Proving Temple's hypothesis for ¹A₁g, ³Eu and ¹Eu in two electrons on charges 1, 1/2, 1/2, 1/2 and 1/2 (centred square, R = 3 bohr)

Two electrons move in the continuum around fixed point charges: X(2), X(3), X(4) and X(5) go round a square, at a distance R from X(1) at its centre, where R = 3. In atomic units Ĥ = h₁ + h₂ + 1/r₁₂, with h = −∇²/2 − 1/r_X(1) − (1/2)/r_X(2) − (1/2)/r_X(3) − (1/2)/r_X(4) − (1/2)/r_X(5). Energies omit the Coulomb energy among the centres, 4·(1/2)/3 + 4·(1/4)/4.243 + 2·(1/4)/6 ≈ 0.986. The point group is D4h, with X(1) at (0, 0, 0) and X(2) at (3.00, 0, 0) and the others placed by symmetry. In each of the sectors ¹A₁g (totally symmetric), ³Eu (transforming like x) and ¹Eu, the levels are E₀ ≤ E₁ ≤ …, with each multiplet counted once. How much repulsion must a bound on E₁ keep for Temple's inequality to bound E₀?

Bounds are rounded outwards (lower ones and ρ down, upper ones up). Gaps and widths come from the printed numbers, and the gaps are rounded up.

For a normalized ψ of K symmetrized correlated Gaussians, λ = ⟨Ĥ⟩ is an upper bound and r = (Ĥ − λ)ψ is the residual. If λ < ρ ≤ E₁, then (Ĥ − E₀)(Ĥ − ρ) ≥ 0, which gives Temple's E₀ ≥ λ − ‖r‖²/(ρ − λ). Even with half its kinetic energy, h is certified to stay above −1.79. So with T the electrons' kinetic energy and any s > 0, Ĥ + c ≥ (T + s)/2 for c = 3.58 + s/2. Dividing the product by Ĥ + c discounts the residual's short wavelengths, and gives the weighted bound E₀ ≥ λ − μ(ρ + c)/(ρ − λ) for a certified μ ≥ 2⟨r|(T + s)⁻¹|r⟩. Both norms are rounded up far enough to cover the rounding of λ.

The states of h below −0.221 are counted by the eigenvalues above 1 of its Birman–Schwinger kernel. Expanding that in 1425 Sturmians, with a bound on the rest, shows that eigenvalue number 29 is at most 0.975, so there are only 28: 5×a₁g + 5×eu + 3×a₂u + 2×b₁g + 2×b₂g + 2×eg + b₂u + b₁u. Gaussian orbitals |i⟩ approximate those, and a₂u + 2×a₁g + eu + b₁g + b₂g + eg more, marked °, allow for correlation. Bounds on their residuals prove h ≥ Σ eᵢ|i⟩⟨i| − 0.221(1 − P), where P projects on all 37. These are the main ones used below, with their radius about the centre of charge, their mean inverse distance from each kind of centre (which shows where they sit) and their e:

orbital | √⟨r²⟩ | ⟨1/r_X(1)⟩ | ⟨1/r_X(2)⟩ | e
1a₁g | 1.68 | 1.01 | 0.34 | −1.1671
1eu | 3.17 | 0.39 | 0.35 | −0.7383
2a₁g | 3.75 | 0.49 | 0.31 | −0.6331
3a₁g | 4.8 | 0.25 | 0.22 | −0.4118
2eu | 6.1 | 0.24 | 0.20 | −0.3737
4a₁g | 7.1 | 0.24 | 0.18 | −0.3331
3eu | 5.7 | 0.21 | 0.23 | −0.3128
4eu | 6.8 | 0.17 | 0.17 | −0.2660
5eu | 10 | 0.15 | 0.13 | −0.2265
6a₁g° | 5.0 | 0.90 | 0.29 | −0.1726

Without repulsion a configuration has its bare energy, the sum of its e. A state with an electron outside P is only known to lie above −1.1671 − 0.221 = −1.3881, a ceiling on every bound from these orbitals. Bazley's projection restores part of the repulsion: by Cauchy–Schwarz, 1/r₁₂ is at least the operator that is (Q r₁₂ Q)⁻¹ on a set Q of configurations and 0 elsewhere, so that replacement lowers every level. A bound is set either by an eigenvalue of the matrix inside Q or by something left outside. Q starts from the lowest two configurations. Each later step adds the lowest one outside if that holds the bound down, and otherwise the one that gains most at that step. The first few give a certificate: with their bare energies D on a diagonal and a rounded matrix M ≥ Q r₁₂ Q, completing squares in D + M⁻¹ − x leaves as many negative ones as there are eigenvalues below x. That is done with the exact M⁻¹ and shown rounded, without terms under 0.0005, and rounding M and x can leave it a little below the table's row for the same configurations. The conclusions use each table's last row, and not these short certificates. Each table also shows how far below λ the two bounds on E₀ fall with that ρ, rounded up.

¹A₁g has 7·8/2 (a₁g⊗a₁g) + 6·7/2 (eu⊗eu) + 4·5/2 (a₂u⊗a₂u) + 3·4/2 (b₁g⊗b₁g) + 3·4/2 (b₂g⊗b₂g) + 3·4/2 (eg⊗eg) + 1·2/2 (b₂u⊗b₂u) + 1·2/2 (b₁u⊗b₁u) = 79 configurations. With K = 128 (84 s), λ = −1.82109326, ‖r‖² = 0.00600, s = 1, c = 4.08 and μ = 1.22×10⁻⁶.

added to Q | its bare energy | ρ set by | ρ | ρ − λ | Temple gap | weighted gap
nothing |  | 1a₁g 2a₁g | −1.801 | 0.02009326 | 0.299 | 0.00013838
(1a₁g)² | −1.1671 − 1.1671 = −2.3342 | 1a₁g 2a₁g | −1.801 | 0.02009326 | 0.299 | 0.00013838
1a₁g 2a₁g | −1.1671 − 0.6331 = −1.8002 | 1a₁g 3a₁g | −1.579 | 0.24209326 | 0.0248 | 0.00001261
1a₁g 3a₁g | −1.1671 − 0.4118 = −1.5789 | 1a₁g 4a₁g | −1.501 | 0.32009326 | 0.0188 | 0.00000983
1a₁g 4a₁g | −1.1671 − 0.3331 = −1.5002 | Q's matrix | −1.481 | 0.34009326 | 0.0177 | 0.00000933
1a₁g 6a₁g° | −1.1671 − 0.1726 = −1.3397 | (1eu)² | −1.477 | 0.34409326 | 0.0175 | 0.00000923
(1eu)² | −0.7383 − 0.7383 = −1.4766 | Q's matrix | −1.477 | 0.34409326 | 0.0175 | 0.00000923
all 79 |  | Q's matrix | −1.466 | 0.35509326 | 0.0169 | 0.00000899

Dropping the repulsion already gives ρ > λ. For the first three, with x = −1.48:

rows of M | rows of M⁻¹, to four decimals | diagonal of D + M⁻¹ − x
2.14  −0.76  0.11 | 0.5043  0.1030  −0.0086 | −0.3499
−0.76  3.71  −0.14 | 0.1030  0.2909  0.0062 | −0.0293
0.11  −0.14  4.76 | −0.0086  0.0062  0.2105 | 0.1116

The quadratic form is about −0.350(v₁ − 0.294v₂ + 0.025v₃)² + 0.112(v₃ + 0.033v₂)² + 0.0009v₂². Outside Q nothing is below 1a₁g 4a₁g at −1.5002, so E₁ ≥ −1.5002.

³Eu has 7·6 (a₁g⊗eu) + 6·3 (eu⊗b₁g) + 6·3 (eu⊗b₂g) + 4·3 (a₂u⊗eg) + 3·1 (eg⊗b₂u) + 3·1 (eg⊗b₁u) = 96 configurations. With K = 128 (44 s), λ = −1.6103436, ‖r‖² = 0.00708, s = 1, c = 4.08 and μ = 5.73×10⁻⁶.

added to Q | its bare energy | ρ set by | ρ | ρ − λ | Temple gap | weighted gap
nothing |  | 1a₁g 2eu | −1.541 | 0.0693436 | 0.103 | 0.0002099
1a₁g 1eu | −1.1671 − 0.7383 = −1.9054 | 1a₁g 2eu | −1.541 | 0.0693436 | 0.103 | 0.0002099
1a₁g 2eu | −1.1671 − 0.3737 = −1.5408 | 1a₁g 3eu | −1.480 | 0.1303436 | 0.0544 | 0.0001143
1a₁g 3eu | −1.1671 − 0.3128 = −1.4799 | 1a₁g 4eu | −1.434 | 0.1763436 | 0.0402 | 0.0000860
1a₁g 4eu | −1.1671 − 0.2660 = −1.4331 | 1a₁g 5eu | −1.394 | 0.2163436 | 0.0328 | 0.0000712
1a₁g 5eu | −1.1671 − 0.2265 = −1.3936 | ceiling | −1.389 | 0.2213436 | 0.0320 | 0.0000697

Dropping the repulsion already gives ρ > λ. For the first three, with x = −1.365:

rows of M | rows of M⁻¹, to four decimals | diagonal of D + M⁻¹ − x
3.62  −0.73  −0.07 | 0.2834  0.0352  0.0051 | −0.2570
−0.73  5.92  −0.24 | 0.0352  0.1736  0.0079 | −0.0022
−0.07  −0.24  5.58 | 0.0051  0.0079  0.1796 | 0.0647

The quadratic form is about −0.257(v₁ − 0.137v₂ − 0.020v₃)² + 0.0648(v₃ + 0.133v₂)² + 0.0014v₂². Outside Q nothing is below 1a₁g 4eu at −1.4331, so E₁ ≥ −1.4331.

¹Eu has 7·6 (a₁g⊗eu) + 6·3 (eu⊗b₁g) + 6·3 (eu⊗b₂g) + 4·3 (a₂u⊗eg) + 3·1 (eg⊗b₂u) + 3·1 (eg⊗b₁u) = 96 configurations. With K = 128 (47 s), λ = −1.557059, ‖r‖² = 0.00835, s = 1, c = 4.08 and μ = 8.05×10⁻⁶.

added to Q | its bare energy | ρ set by | ρ | ρ − λ | Temple gap | weighted gap
nothing |  | 1a₁g 2eu | −1.541 | 0.016059 | 0.520 | 0.001273
1a₁g 1eu | −1.1671 − 0.7383 = −1.9054 | 1a₁g 2eu | −1.541 | 0.016059 | 0.520 | 0.001273
1a₁g 2eu | −1.1671 − 0.3737 = −1.5408 | 1a₁g 3eu | −1.480 | 0.077059 | 0.109 | 0.000272
1a₁g 3eu | −1.1671 − 0.3128 = −1.4799 | 1a₁g 4eu | −1.434 | 0.123059 | 0.0679 | 0.000174
1a₁g 4eu | −1.1671 − 0.2660 = −1.4331 | 1a₁g 5eu | −1.394 | 0.163059 | 0.0513 | 0.000133
1a₁g 5eu | −1.1671 − 0.2265 = −1.3936 | ceiling | −1.389 | 0.168059 | 0.0497 | 0.000129

Dropping the repulsion already gives ρ > λ. For the first three, with x = −1.351:

rows of M | rows of M⁻¹, to four decimals | diagonal of D + M⁻¹ − x
3.07  −0.91  −0.12 | 0.3420  0.0536  0.0099 | −0.2124
−0.91  5.85  −0.26 | 0.0536  0.1797  0.0095 | −0.0101
−0.12  −0.26  5.58 | 0.0099  0.0095  0.1799 | 0.0510

The quadratic form is about −0.212(v₁ − 0.253v₂ − 0.046v₃)² + 0.0514(v₃ + 0.234v₂)² + 0.0006v₂². Outside Q nothing is below 1a₁g 4eu at −1.4331, so E₁ ≥ −1.4331.

Below, E₀ is enclosed by λ and the smallest gap. Separate Ritz calculations bound E₁ from above. The width of E₀'s enclosure is given relative to the ionization energy (the ion's ground energy, from a separate trial function, less this level's upper bound: −1.167 + 1.821 = 0.654 for ¹A₁g, −1.167 + 1.610 = 0.443 for ³Eu, −1.167 + 1.557 = 0.390 for ¹Eu).

sector | leading configurations of E₀ → E₁ (uncertified) | E₀ | width | E₁ | E₁ − E₀
¹A₁g | (1a₁g)² (83%) → 1a₁g 2a₁g (54%) | [−1.82110225, −1.82109326] | 0.0014% | [−1.466, −1.450] | [0.355, 0.372]
³Eu | 1a₁g 1eu (94%) → not identified | [−1.6104133, −1.6103436] | 0.016% | [−1.389, −1.359] | [0.221, 0.252]
¹Eu | 1a₁g 1eu (86%) → not identified | [−1.557188, −1.557059] | 0.033% | [−1.389, −1.346] | [0.168, 0.212]

The second Ritz value of ψ's Gaussians, −1.444 in ¹A₁g, −1.353 in ³Eu and −1.342 in ¹Eu, is above E₁ and would be a false ρ. The lowest triplet is ³Eu, as the same methods give ³A₁g ≥ −1.5335, ³A₂u ≥ −1.4899, ³B₁g ≥ −1.4689 and at least −1.3920 in every other sector.